Sum-rule bounds on the π polarizability of pyrimidinium

Pyrimidinium, C₄H₅N₂⁺, is the planar ring NH–CH–N–CH–CH–CH, numbered 1 to 6 in that order. The ring atoms lie on a circle in the yz plane, with z pointing from its centre to N1 and numbers increasing from +z towards +y, and outside bonds are radial. It has N1–C2 = 1.35, C2–N3 = 1.31, N3–C4 = 1.34, C4–C5 = 1.41, C5–C6 = 1.39, C6–N1 = 1.35, N–H = 1.01 and C–H = 1.09 Å. Ĥ is the Coulomb Hamiltonian of 6 π electrons (36 more are frozen) in 6 orbitals: π₁² π₂² π₃² of Hartree–Fock (RHF) in cc-pVDZ, and the 3 virtual π combinations closest to the STO-3G space. Its rounded integrals define a finite-basis problem, not the continuum one. Energies are in Eh, with totals counted from E(RHF) = −263.070 Eh. The Fock levels are π₁ −0.823 (46% on N1), π₂ −0.659 (41% on N3), π₃ −0.588 (43% on C5), π₄ −0.062 (39% on C4), π₅ −0.004 (32% on C2) and π₆ 0.200 (25% on C4). Percentages are uncertified weights of orbitals on atoms and, below, of vectors in excitations i → a of the RHF determinant (only the largest are listed).

ψ is the lowest of 175 ¹A′ states (in Cs). An excited state n, at ω above it, has strength s = |⟨n|Z|ψ⟩|², where Z sums the electrons' coordinates. Bound α_zz = 2Σs/ω, and likewise α_yy, in atomic units, from the sums m_k = Σsωᵏ, which are expectation values in ψ, and a sharp floor under ω. Bounds are rounded outwards. Widths are taken from the printed bounds; other table entries, intermediate steps and diagnostics use unrounded values.

Z takes ψ into 174 excited ¹A′ states, as 35% π₂ → π₄, 35% π₃ → π₅ and 12% π₃ → π₄. The lowest (54% π₃ → π₄) has ω ≥ Δ = 0.245. Both ψ and Δ come from an untimed diagonalization, and are then verified. The sums are m₀ = 4.35140, m₁ = 1.83904, m₂ = 0.813473 and m₃ = 0.385767. Putting every ω at Δ gives Unsöld's α_zz ≤ 2m₀/Δ = 8.7028/0.245 ≈ 35.6. The mean is a₁ = m₁/m₀ = 0.42263, so by convexity α_zz ≥ 8.7028/0.42263 ≈ 20.5. With the variance b₁² = m₂/m₀ − a₁² ≈ 0.00833, the worst case is a 2×2 matrix with elements a₁, b₁ and a* that has one level at Δ. That needs a* = 0.245 + 0.00833/(0.42263 − 0.245) ≈ 0.2919, so α_zz ≤ 8.7028/(0.42263 − 0.00833/0.2919) ≈ 22.1. From m₃ the true element is a₂ ≈ 0.7356, and 8.7028/(0.42263 − 0.00833/0.7356) ≈ 21.15 is a lower bound again. In general the sums through m_2k fix k Lanczos steps, and α_zz = 2m₀/(a₁ − b₁²/(a₂ − b₂²/…)). As the derivatives of 1/ω alternate in sign, this is too low when cut off after a_k (Gauss), and too high when closed by the a* that puts a pole at Δ (Radau):
k | a_k | b_k | a* | α_zz ≥ | ≤ | width/middle
1 | 0.4226 | 0.09125 | 0.2919 | 20.5 | 22.1 | 7.5%
2 | 0.7356 | 0.2907 | 0.4355 | 21.15 | 21.37 | 1.0%
3 | 0.8943 | 0.3940 | 0.5833 | 21.244 | 21.290 | 0.22%
4 | 1.052 | 0.5025 | 0.7843 | 21.264 | 21.278 | 0.066%
5 | 1.287 | 0.5843 | 0.9247 | 21.2710 | 21.2747 | 0.017%

The 5 steps take 0.5 ms. At k = 2, Gauss puts the rounded strengths 4.055 at 0.398 and 0.296 at 0.760, and Radau 0.320 at 0.245, 3.928 at 0.424 and 0.104 at 0.925. The uncertified spectrum's main lines are 0.839 at 0.373 (25% π₂ → π₄), 0.712 at 0.404 (30% π₁ → π₄) and 1.68 at 0.421 (42% π₃ → π₅). Radau's pole at Δ gives 12% of its bound, but the real level only 2.8% of α_zz. The upper side has 45% of the unrounded slack. The oscillator strengths sum to 2m₁ = 3.68, against 6 active electrons.

Y takes ψ into 174 excited ¹A′ states, as 45% π₃ → π₄, 24% π₂ → π₅ and 9.6% π₂ → π₄. The lowest (54% π₃ → π₄) has ω ≥ Δ = 0.245. Here m₀ = 3.968, so α_yy ≤ 7.935/0.245 ≈ 32.4, and then:
k | a_k | b_k | a* | α_yy ≥ | ≤ | width/middle
1 | 0.4182 | 0.1018 | 0.3049 | 18.9 | 20.7 | 9.1%
2 | 0.6756 | 0.3703 | 0.6148 | 19.69 | 20.08 | 2.0%
3 | 0.8652 | 0.3783 | 0.8164 | 19.930 | 20.016 | 0.43%
4 | 1.242 | 0.4926 | 0.8148 | 19.980 | 20.001 | 0.11%

By each table's last row, the difference α_zz − α_yy lies in [1.2700, 1.2947], and its sign is settled at k = 2. At a frequency ν < 0.245, 2/ω becomes 1/(ω − ν) + 1/(ω + ν). At k = 5, the ν² coefficient of α_zz lies in [137.03, 137.79], and α_zz(ν) in:
ν | k = 1 | k = 2 | k = 5
0.073 | [21.2, 23.2] | [21.87, 22.20] | [22.0299, 22.0390]
0.15 | [23.5, 28.2] | [24.5, 25.6] | [24.947, 25.021]
0.22 | [28.2, 57.1] | [30.1, 39.1] | [31.6, 33.4]